NH₃⁹⁺ as a square: a lower bound from the local energy, built term by term

An electron moves around these fixed nuclei, with positions (x, y, z) in bohr:
  1: charge 7 at (0.002, 0.002, 0)
  2: charge 1 at (−0.358, 0.002, 0)
  3: charge 1 at (−0.358, −0.358, 0)
  4: charge 1 at (0.002, −0.358, 0)
E is the ground-state energy. In atomic units, without the constant repulsion between the nuclei, H = −∇²/2 + V, where V is the sum over the nuclei of −(charge)/(distance from the nucleus). Write Δ for ∇².
A variational calculation with many Gaussians gives E ≈ −32.044 (computed). The task is to prove a lower bound without a basis set.

Terms that are alike share a coefficient, and are written as sums:
  Σ is over all the nuclei
  Σ_A is over nucleus 1
  Σ_B is over nuclei 2 and 4
  Σ_C is over nucleus 3
  Σ_K is over the pairs (1, 2) and (1, 4), 0.36 apart
  Σ_L is over the pairs (2, 3) and (4, 3), 0.36 apart
  Σ_M is over the pair (1, 3), 0.51 apart
  Σ_N is over the pair (2, 4), 0.51 apart
  Σ_T is over the triples (1, 2, 3) and (1, 4, 3)
  Σ_U is over the triple (1, 2, 4)
Inside a sum, a, b and d are the electron's distances from the first, second and third nucleus. So |∇a| = 1 and Δa = 2/a, and c = ∇a·∇b is the cosine of the angle between the directions to the two nuclei. Also r² = x² + y² + z².

The local energy of φ = exp(−S) is
  W = Hφ/φ = V + ΔS/2 − |∇S|²/2.
For any state ψ, integration by parts gives ⟨ψ|H − W|ψ⟩ = ∫|∇ψ − ψ∇φ/φ|²/2 ≥ 0, so E ≥ inf W (Barta's inequality). Here S must be finite inside the region. It may have cusps, but no kink across a surface, which would add a delta function to W. W is concave in the coefficients of S, so optimizing them is a convex problem with one constraint for each configuration, and only a few constraints are active. Adding a multiple of f to S changes W at the rate Δf/2 − ∇S·∇f. It can raise the best bound by at most its coefficient times the sum of these rates, weighted by the active constraints' Lagrange multipliers. Limits are for ε → 0⁺. Where W diverges, the constraint is that its leading coefficient is not negative, and the rates are those of that coefficient. The rates use the printed coefficients. Multipliers and optimized values are only computed. The multipliers add up to 1, apart from those where W diverges, and negligible ones are left out. “Proved” means that W ≥ the bound was verified for all configurations by interval arithmetic on boxes, with 1/r as a coordinate far away, and with each pole bounded through its coefficient. Proved bounds are rounded down, and the gaps and their percentages come from the bounds and E as printed.

Start with S = α Σ_A(a) + β Σ_B(a) + γ Σ_C(a), a product of orbitals on all the nuclei. W's poles at the nuclei must not be negative, so α ≥ 7, β ≥ 1 and γ ≥ 1. But far away all the ∇a are parallel, so |∇S|² tends to at least 100, and the best bound is only −50. S needs each cusp only near its own nucleus.

Each new term comes from a scan of simple ones, with additive constants sized from the variational calculation. Every candidate in turn is added, with all the coefficients roughly optimized, and one is picked by how close its bound comes to the computed E, with a penalty for a long formula. The other candidates shown are sampled afterwards, favouring those that gain, but leaving out any that beat it or nearly tie. Pairs of the candidates shown are tried too, though some may be skipped. A pair is kept only if it looks clearly better than those tried that include the term picked and have no tiny coefficient. The search also tries dropping a term that it added earlier. These tries are reported only when they are adopted.

Round 1. About 300 candidates are tried for a term δf, including these:
  f = ln(10 Σ_A(exp(−4a)) + Σ_B(exp(−4a)) + Σ_C(exp(−4a))).
  f = Σ_C(ln(0.2 + a)), Δf = Σ_C(2/(a(0.2 + a)) − 1/(0.2 + a)²).
  f = ln(2 Σ_A(exp(−8a)) + Σ_B(exp(−8a)) + Σ_C(exp(−8a))).
  f = ln(Σ_A(exp(−15a)) + Σ_B(exp(−15a)) + 0.5 Σ_C(exp(−15a))).
  f = Σ_L((a − b)²), Δf = Σ_L(12 − 4a/b − 4b/a − 4c).
  f = xy/(0.1 + r²)², Δf = 24r²xy/(0.1 + r²)⁴ − 28xy/(0.1 + r²)³.
With all the coefficients optimized again:
  f | best δ | bound
  ln(10 Σ_A(exp(−4a)) + Σ_B(exp(−4a)) + Σ_C(exp(−4a))) | −0.90 | −32.5
  Σ_C(ln(0.2 + a)) | 0.086 | −46.9
  ln(2 Σ_A(exp(−8a)) + Σ_B(exp(−8a)) + Σ_C(exp(−8a))) | −0.17 | −32.9
  ln(Σ_A(exp(−15a)) + Σ_B(exp(−15a)) + 0.5 Σ_C(exp(−15a))) | −0.062 | −34.3
  Σ_L((a − b)²) | −2.9 | −37.0
  xy/(0.1 + r²)² | no gain (meaning under about 1% of what is left to gain)
Keep ln(10 Σ_A(exp(−4a)) + Σ_B(exp(−4a)) + Σ_C(exp(−4a))), so that S = α Σ_A(a) + β Σ_B(a) + γ Σ_C(a) + δ ln(10 Σ_A(exp(−4a)) + Σ_B(exp(−4a)) + Σ_C(exp(−4a))).
With δ = −0.9, γ = 0.1, β = 0.05 and α = 3.68, E ≥ −32.49 is proved, which leaves a gap of 0.45 to the computed E.
At the optimum, the active constraints are:
  (1) (−0.036, −0.127, 0.153), 0.20 from nucleus 1: multiplier 0.63
  (2) (0.068, 0.068, 0), 0.093 from nucleus 1: multiplier 0.36
  (3) (0, −0.38, 0), 0.022 from nucleus 4: multiplier 0.01

Round 2. About 300 candidates are tried for a term ηf, including these:
  f = Σ_K(ln(a + b)), Δf = Σ_K(2/(a(a + b)) + 2/(b(a + b)) − 2(1 + c)/(a + b)²).
  f = Σ_N(ln(a² + b²)), Δf = Σ_N(12/(a² + b²) − 4a²/(a² + b²)² − 4b²/(a² + b²)² − 8abc/(a² + b²)²).
  f = Σ_M((a − b)²/(a + b)²), Δf = Σ_M(4(a − b)/(a(a + b)²) − 4(a − b)/(b(a + b)²) + 4(1 − c)/(a + b)² − 4(a − b)²/(a(a + b)³) − 4(a − b)²/(b(a + b)³) + 12(1 + c)(a − b)²/(a + b)⁴).
  f = ln(Σ_A(exp(−15a)) + Σ_B(exp(−15a)) + 10 Σ_C(exp(−15a))).
  f = Σ_U(ln(a + b + d)).
With all the coefficients optimized again:
  f | rates at (1), (2), (3) | weighted sum | best η | bound
  Σ_K(ln(a + b)) | −7.3, −15, 60 | −9.4 | −0.032 | −32.22
  Σ_N(ln(a² + b²)) | 10.8, −18.7, −7.64 | −0.0044 | no gain
  Σ_M((a − b)²/(a + b)²) | 13, −2.0, 2.9 | 7.5 | 0.015 | −32.39
  ln(Σ_A(exp(−15a)) + Σ_B(exp(−15a)) + 10 Σ_C(exp(−15a))) | 63, −47, −520 | 18 | 0.0024 | −32.45
  Σ_U(ln(a + b + d)) | −0.011, −8.0, 28 | −2.6 | −0.093 | −32.34
Keep Σ_K(ln(a + b)), so that S = α Σ_A(a) + β Σ_B(a) + γ Σ_C(a) + δ ln(10 Σ_A(exp(−4a)) + Σ_B(exp(−4a)) + Σ_C(exp(−4a))) + η Σ_K(ln(a + b)).
With η = −0.032, δ = −0.9, γ = 0.07, β = 0.1474 and α = 3.784, E ≥ −32.226 is proved, which leaves a gap of 0.18.
At the optimum, the active constraints are:
  (1) (−0.1, −0.1, 0.25), 0.29 from nucleus 1: multiplier 0.457
  (2) (−0.17, 0.03, 0), 0.17 from nucleus 1: multiplier 0.28
  (3) (0.086, 0.086, 0), 0.12 from nucleus 1: multiplier 0.26
  (4) (−0.02, −0.44, 0), 0.085 from nucleus 4: multiplier 0.003
  (5) (0.002 + ε, 0.002, 0), on nucleus 1: εW → α − 3.77δ + 5.56η − 7 (to three digits), multiplier 1.6

Round 3. About 300 candidates are tried for a term ζf, including these:
  f = 1/Σ(1/(0.1 + a)), for which, with m for the sum, ∇m = Σ((−1/(0.1 + a)²)∇a), Δm = Σ(2/(0.1 + a)³ − 2/(a(0.1 + a)²)) and Δf = 2|∇m|²/m³ − Δm/m².
  f = Σ_L(ln(0.03 + (a − b)²)), Δf = Σ_L(4(a − b)/(a(0.03 + (a − b)²)) − 4(a − b)/(b(0.03 + (a − b)²)) + 4(1 − c)/(0.03 + (a − b)²) + 8(a − b)²(c − 1)/(0.03 + (a − b)²)²).
  f = Σ_K((a − b)⁴), Δf = Σ_K(8(a − b)³/a − 8(a − b)³/b + 24(1 − c)(a − b)²).
  f = Σ_C(√(0.03 + a²)), Δf = Σ_C(3/√(0.03 + a²) − a²/((0.03 + a²)√(0.03 + a²))).
  f = ln(Σ(1/(0.05 + a²))), for which, with m for the sum, ∇m = Σ((−2a/(0.05 + a²)²)∇a), Δm = Σ(8a²/(0.05 + a²)³ − 6/(0.05 + a²)²) and Δf = Δm/m − |∇m|²/m².
  f = ln(0.2 Σ_A(exp(−6a)) + Σ_B(exp(−6a)) + Σ_C(exp(−6a))).
  f = Σ_K(1/(a + b)), Δf = Σ_K(−2/(a(a + b)²) − 2/(b(a + b)²) + 4(1 + c)/(a + b)³).
With all the coefficients optimized again:
  f | rates at (1), (2), (3), (4), (5) | weighted sum | best ζ | bound
  1/Σ(1/(0.1 + a)) | −0.61, 0.33, −0.48, 0.43, 0.39 | 0.31 | 0.15 | −32.191
  Σ_L(ln(0.03 + (a − b)²)) | 46, −19, −22, −57, 0 | 9.8 | 0.0041 | −32.206
  Σ_K((a − b)⁴) | 0.11, 0.29, −0.99, −1.7, −0.37 | −0.72 | −0.10 | −32.158
  Σ_C(√(0.03 + a²)) | 1.2, 3.6, −5.6, 1.3, 0 | 0.10 | 0.36 | −32.205
  ln(Σ(1/(0.05 + a²))) | 12, −11, −0.12, −10, 0 | 2.3 | 0.011 | −32.210
  ln(0.2 Σ_A(exp(−6a)) + Σ_B(exp(−6a)) + Σ_C(exp(−6a))) | 11.7, −29.1, 16.5, −16.9, −2.51 | −2.6 | −0.014 | −32.202
  Σ_K(1/(a + b)) | 39, −57, 58, 39, −15 | −6.9 | −0.011 | −32.181
Keep Σ_K((a − b)⁴), so that S = α Σ_A(a) + β Σ_B(a) + γ Σ_C(a) + δ ln(10 Σ_A(exp(−4a)) + Σ_B(exp(−4a)) + Σ_C(exp(−4a))) + η Σ_K(ln(a + b)) + ζ Σ_K((a − b)⁴).
With ζ = −0.1, η = −0.035, δ = −0.86, γ = 0.056, β = 0.173 and α = 3.918, E ≥ −32.163 is proved, which leaves a gap of 0.12.
At the optimum, the active constraints are:
  (1) (0.065, 0.065, 0.114), 0.14 from nucleus 1: multiplier 0.39
  (2) (−0.1, −0.1, 0.26), 0.30 from nucleus 1: multiplier 0.28
  (3) (−0.16, 0.02, 0), 0.16 from nucleus 1: multiplier 0.22
  (4) (−0.47, −0.03, 0), 0.12 from nucleus 2: multiplier 0.06
  (5) (−0.016, −0.016, 0), 0.025 from nucleus 1: multiplier 0.05

Round 4. About 290 candidates are tried for a term κf, including these:
  f = z²/(0.1 + r²), Δf = 2/(0.1 + r²) − 14z²/(0.1 + r²)² + 8r²z²/(0.1 + r²)³.
  f = Σ_L(ln(0.1 + (a − b)²)), Δf = Σ_L(4(a − b)/(a(0.1 + (a − b)²)) − 4(a − b)/(b(0.1 + (a − b)²)) + 4(1 − c)/(0.1 + (a − b)²) + 8(a − b)²(c − 1)/(0.1 + (a − b)²)²).
  f = Σ_M(1/(a² + b²)), Δf = Σ_M(−12/(a² + b²)² + 8a²/(a² + b²)³ + 8b²/(a² + b²)³ + 16abc/(a² + b²)³).
  f = Σ_K(1/(a + b)).
  f = Σ_L(ab/(a + b)), Δf = Σ_L(2a/(b(a + b)) + 2b/(a(a + b)) + 2c/(a + b) − 2a(2 + c)/(a + b)² − 2b(2 + c)/(a + b)² + 4ab(1 + c)/(a + b)³).
One more from the sample is left out, because its weighted sum of rates is unreliable.
With all the coefficients optimized again:
  f | rates at (1), (2), (3), (4), (5) | weighted sum | best κ | bound
  z²/(0.1 + r²) | −6.0, −14, 7.9, 3.1, 9.9 | −3.8 | −0.0015 | −32.155
  Σ_L(ln(0.1 + (a − b)²)) | −2.9, 17, −10, −13, 14 | 1.3 | 0.0067 | −32.152
  Σ_M(1/(a² + b²)) | 55, 46, −58, 62, −150 | 18 | 0.00048 | −32.152
  Σ_K(1/(a + b)) | 52, 39, −63, 41, −560 | −8.2 | −0.0065 | −32.126
  Σ_L(ab/(a + b)) | −3.59, −0.637, 5.69, −0.830, 7.58 | 0.0025 | no gain
Keep Σ_K(1/(a + b)), so that S = α Σ_A(a) + β Σ_B(a) + γ Σ_C(a) + δ ln(10 Σ_A(exp(−4a)) + Σ_B(exp(−4a)) + Σ_C(exp(−4a))) + η Σ_K(ln(a + b)) + ζ Σ_K((a − b)⁴) + κ Σ_K(1/(a + b)).
With κ = −0.007, ζ = −0.1, η = −0.065, δ = −0.866, γ = 0.066, β = 0.199 and α = 3.959, E ≥ −32.127 is proved, which leaves a gap of 0.083.
At the optimum, the active constraints are:
  (1) (−0.09, −0.09, 0.34), 0.36 from nucleus 1: multiplier 0.3
  (2) (0.022, 0.023, 0.076), 0.081 from nucleus 1: multiplier 0.28
  (3) (0.05, −0.14, 0), 0.15 from nucleus 1: multiplier 0.27
  (4) (−0.53, −0.01, 0), 0.17 from nucleus 2: multiplier 0.1
  (5) (−0.053, 0.039, 0), 0.066 from nucleus 1: multiplier 0.05

Round 5. About 290 candidates are tried for a term νf, including these:
  f = Σ_K(a/(0.2 + b)), Δf = Σ_K(2/(a(0.2 + b)) − 2a/(b(0.2 + b)²) − 2c/(0.2 + b)² + 2a/(0.2 + b)³).
  f = Σ_T(abd/(a + b + d)²).
  f = Σ_C(1/(0.03 + a²)), Δf = Σ_C(8a²/(0.03 + a²)³ − 6/(0.03 + a²)²).
  f = Σ_K(a/(0.5 + b)), Δf = Σ_K(2/(a(0.5 + b)) − 2a/(b(0.5 + b)²) − 2c/(0.5 + b)² + 2a/(0.5 + b)³).
  f = 1/(0.03 + r²), Δf = 8r²/(0.03 + r²)³ − 6/(0.03 + r²)².
  f = 1/Σ(a), for which, with m for the sum, ∇m = Σ((1)∇a), Δm = Σ(2/a) and Δf = 2|∇m|²/m³ − Δm/m².
With all the coefficients optimized again:
  f | rates at (1), (2), (3), (4), (5) | weighted sum | best ν | bound
  Σ_K(a/(0.2 + b)) | −9.7, 16, −1.6, −9.0, 30 | 1.7 | 0.0021 | −32.122
  Σ_T(abd/(a + b + d)²) | −0.97, 1.1, −0.44, −0.81, 2.1 | −0.078 | no gain
  Σ_C(1/(0.03 + a²)) | 45, 45, −1.3, 95, 6.4 | 36 | 0.00090 | −32.100
  Σ_K(a/(0.5 + b)) | −7.93, 10.7, −0.891, −9.91, 19.1 | 0.34 | 0.025 | −32.121
  1/(0.03 + r²) | 210, −790, 250, 87, −1300 | −150 | −0.000062 | −32.119
  1/Σ(a) | 5.4, 2.9, −3.9, 6.7, −6.8 | 1.7 | 0.010 | −32.115
Keep Σ_C(1/(0.03 + a²)), so that S = α Σ_A(a) + β Σ_B(a) + γ Σ_C(a) + δ ln(10 Σ_A(exp(−4a)) + Σ_B(exp(−4a)) + Σ_C(exp(−4a))) + η Σ_K(ln(a + b)) + ζ Σ_K((a − b)⁴) + κ Σ_K(1/(a + b)) + ν Σ_C(1/(0.03 + a²)).
With ν = 0.0009, κ = −0.008, ζ = −0.1, η = −0.069, δ = −0.857, γ = 0.07, β = 0.2058 and α = 3.9997, E ≥ −32.103 is proved, which leaves a gap of 0.059.
At the optimum, the active constraints are:
  (1) (−0.042, −0.174, 0), 0.18 from nucleus 1: multiplier 0.28
  (2) (0.115, 0.115, 0.069), 0.17 from nucleus 1: multiplier 0.26
  (3) (0.011, 0.011, 0.068), 0.069 from nucleus 1: multiplier 0.24
  (4) (−0.07, −0.07, 0.4), 0.41 from nucleus 1: multiplier 0.18
  (5) (−0.02, −0.48, 0), 0.12 from nucleus 4: multiplier 0.04

Round 6. About 290 candidates are tried for a term τf, including these:
  f = ln(Σ_A(exp(−8a)) + 5 Σ_B(exp(−8a)) + Σ_C(exp(−8a))).
  f = Σ_L(ln(0.1 + ab)), Δf = Σ_L(2a/(b(0.1 + ab)) + 2b/(a(0.1 + ab)) + 2c/(0.1 + ab) − a²/(0.1 + ab)² − b²/(0.1 + ab)² − 2abc/(0.1 + ab)²).
  f = Σ_K(1/(a² + b²)), Δf = Σ_K(−12/(a² + b²)² + 8a²/(a² + b²)³ + 8b²/(a² + b²)³ + 16abc/(a² + b²)³).
  f = ln(Σ_A(exp(−8a)) + 0.2 Σ_B(exp(−8a)) + Σ_C(exp(−8a))).
  f = ln(Σ(1/(0.1 + a)²)), for which, with m for the sum, ∇m = Σ((−2/(0.1 + a)³)∇a), Δm = Σ(6/(0.1 + a)⁴ − 4/(a(0.1 + a)³)) and Δf = Δm/m − |∇m|²/m².
  f = √(0.01 + r²), Δf = 3/√(0.01 + r²) − r²/((0.01 + r²)√(0.01 + r²)).
One more from the sample is left out, because its weighted sum of rates is unreliable.
With all the coefficients optimized again:
  f | rates at (1), (2), (3), (4), (5) | weighted sum | best τ | bound
  ln(Σ_A(exp(−8a)) + 5 Σ_B(exp(−8a)) + Σ_C(exp(−8a))) | −34.3, 27.2, −17.6, 37.2, −4.01 | −0.22 | no gain
  Σ_L(ln(0.1 + ab)) | 40, −29, −3.8, −19, −6.2 | −0.92 | −0.011 | −32.0975
  Σ_K(1/(a² + b²)) | −1100, 240, 120, 140, 190 | −180 | −0.00011 | −32.0902
  ln(Σ_A(exp(−8a)) + 0.2 Σ_B(exp(−8a)) + Σ_C(exp(−8a))) | 8.69, 15.5, −52.8, 40.1, 13.7 | 1.6 | 0.0096 | −32.0895
  ln(Σ(1/(0.1 + a)²)) | 1.2, 26, −26, 18, 18 | 4.8 | 0.00078 | −32.0983
  √(0.01 + r²) | −0.014, −0.99, 6.9, −4.7, −5.0 | 0.35 | 0.027 | −32.0950
Keep ln(Σ_A(exp(−8a)) + 0.2 Σ_B(exp(−8a)) + Σ_C(exp(−8a))), so that S = α Σ_A(a) + β Σ_B(a) + γ Σ_C(a) + δ ln(10 Σ_A(exp(−4a)) + Σ_B(exp(−4a)) + Σ_C(exp(−4a))) + η Σ_K(ln(a + b)) + ζ Σ_K((a − b)⁴) + κ Σ_K(1/(a + b)) + ν Σ_C(1/(0.03 + a²)) + τ ln(Σ_A(exp(−8a)) + 0.2 Σ_B(exp(−8a)) + Σ_C(exp(−8a))).
With τ = 0.009, ν = 0.0008, κ = −0.008, ζ = −0.08, η = −0.069, δ = −0.903, γ = 0.071, β = 0.1972 and α = 3.9006, E ≥ −32.091 is proved, which leaves a gap of 0.047.

In all, S = 3.9006 Σ_A(a) + 0.1972 Σ_B(a) + 0.071 Σ_C(a) − 0.903 ln(10 Σ_A(exp(−4a)) + Σ_B(exp(−4a)) + Σ_C(exp(−4a))) − 0.069 Σ_K(ln(a + b)) − 0.08 Σ_K((a − b)⁴) − 0.008 Σ_K(1/(a + b)) + 0.0008 Σ_C(1/(0.03 + a²)) + 0.009 ln(Σ_A(exp(−8a)) + 0.2 Σ_B(exp(−8a)) + Σ_C(exp(−8a)))
gives E ≥ −32.091. The gap is 0.15% of the binding energy, −E.